Resonant atoms and molecules on the diamond lattice at filling 2

Each site of the infinite diamond lattice holds any number of atoms a and molecules b, with n = n_a + 2n_b. A site has 4 neighbours.
H = −Σ_⟨ij⟩ K_ij + Σ u_i, with K_ij = a_i†a_j + ½b_i†b_j + h.c. and u = 8n(n − 1) + 8n_b − 4(b†a² + h.c.).
Bound e, the lowest energy per site at mean density ⟨n⟩ = 2.

Bounds and percentage ranges are rounded outwards (lower ends down, upper ends up). Gaps and other percentages come from the printed numbers.

Anderson's bound writes H as a sum of overlapping cluster Hamiltonians h, each at least its lowest level. A chemical potential handles the density: replacing u by v = u − 15n shifts e by −30. Each h conserves N = Σ n, so small N can be diagonalized (levels at or near the minimum are rounded down, to certified floors). For the tail of large N, h is bounded by a sum of one-site floors, since ±K_ij ≤ n_i + n_j, and b†a² + h.c. ≤ 4n_b + ¼n_a(n_a − 1) gives u ≥ −11n + 7n².
A bond has h = −K₁₂ + ¼(v₁ + v₂). For N = 0…6 the lowest levels are 0, −4.75, −8.377, −10.009, −10.1188, −8.204, −4.555. For whole n the floor is 1.75n² − 7.5n ≥ 5n − 22 on each end, so h ≥ 5N − 44, which is at least −9 from N = 7 on. So e ≥ 30 + 2 × (−10.1188) ≥ 9.762.

For the star of bonds around a site, let h be 0.6u − 11.36n at the centre, plus the mean of 0.4u − 6.51n − 2K over its 4 neighbours. For N = 0…13 the lowest levels are 0, −11.462, −15.55, −17.8, −19.769, −21.49, −22.919, −23.866, −24.485, −24.811, −24.8143, −24.38, −23.581, −22.453, and none is below −20.983 from there to N = 20. For whole n the floor is 4.2n² − 19.96n ≥ 3n − 31.08 on the centre and 0.7n² − 3.2275n ≥ 3n − 13.71 on each of 4 tips, so h ≥ 3N − 85.92, which is at least −22.92 from N = 21 on. The stars add up to H with u replaced by u − 17.87n, so e ≥ 35.74 − 24.8143 ≥ 10.925.

Trial states bound e from above. The best Gutzwiller product of one-site states that was found has probabilities P(0), P(1), … ≈ 0.003, 0.163, 0.670, 0.157, 0.007, <0.001, … with |⟨a⟩| = 1.04 and |⟨b⟩| = 0.12. From its unrounded amplitudes, on-site energy 15.985 and hopping −4.372 give e ≤ 11.613. Products of clusters of 2 sites, holding 1/4 of the bonds, give 11.559. Those of 3 sites, holding 1/3 of the bonds, give 11.540.

In the table, a cluster's bonds first have equal weights within a class, each with its share of its ends. Then each u, n and bond gets its own weight. The chemical potential is optimized for every entry. Sectors up to the listed N are certified one by one, on symmetric states, which hold the lowest level by Perron–Frobenius. Gaps from the reweighted bounds to 11.540 are relative to T = 4.40, the size of the hopping energy in the cluster product.
clusters | sites | N ≤ | states in the largest sector | e ≥ (equal) | e ≥ (reweighted) | gap | seconds
bonds | 2 | 18 | 195 | 9.762 | 9.762 | 40% | 0.2
pairs of adjacent bonds | 3 | 11 | 458 | 10.368 | 10.418 | 26% | 0.3
stars | 5 | 22 | 70685 | 10.890 | 10.925 | 14% | 60

Once averaged over the lattice's symmetries, a state has the same ⟨n⟩, ⟨u⟩ and ⟨K⟩ throughout each class, and reweighting exploits that. The optimum of the equally weighted stars has these uncertified averages:
part | averages | its best share of the class's u or K
α: 1 site of degree 4 | ⟨n⟩ = 2.00, ⟨u⟩ = 15.88 | 0.60
β: 4 sites of degree 1 | ⟨n⟩ = 2.00, ⟨u⟩ = 15.22 | 0.40
4 bonds α–β | ⟨K⟩ = 2.33 | 1.00
After reweighting, ⟨u⟩ = 15.62 on sites and ⟨K⟩ = 2.35 on bonds. Leaving the weights of n or of u unoptimized gives 10.903 or 10.890. With all weights free, also making equivalent sites agree on every P(n) up to n = 5 gives 10.932. At the reweighted optimum (10.925) the 5-site cluster has N = 10, and P(n) ≈ 0.003, 0.145, 0.706, 0.141, 0.005, <0.001, … on a site of degree 4, against 0.003, 0.161, 0.675, 0.155, 0.006, <0.001, … in the cluster product. Thus 10.932 ≤ e ≤ 11.540, and the Gutzwiller bound is too high by 1.6% to 16% of T.

With the hopping scaled by s, using reweighted pairs of adjacent bonds:
s | e ≥ | Gutzwiller e ≤
1/4 | 12.924 | 13.072
1/2 | 12.427 | 13.070
3/4 | 11.565 | 12.571
5/4 | 9.079 | 10.426
3/2 | 7.611 | 9.098
2 | 4.435 (limited by the tail) | 6.169
As e is concave in s, the true hopping energy at s = 1 is at least (4.435 − 11.54)/1 = −7.105 and at most (11.54 − 12.924)/0.75 < −1.845.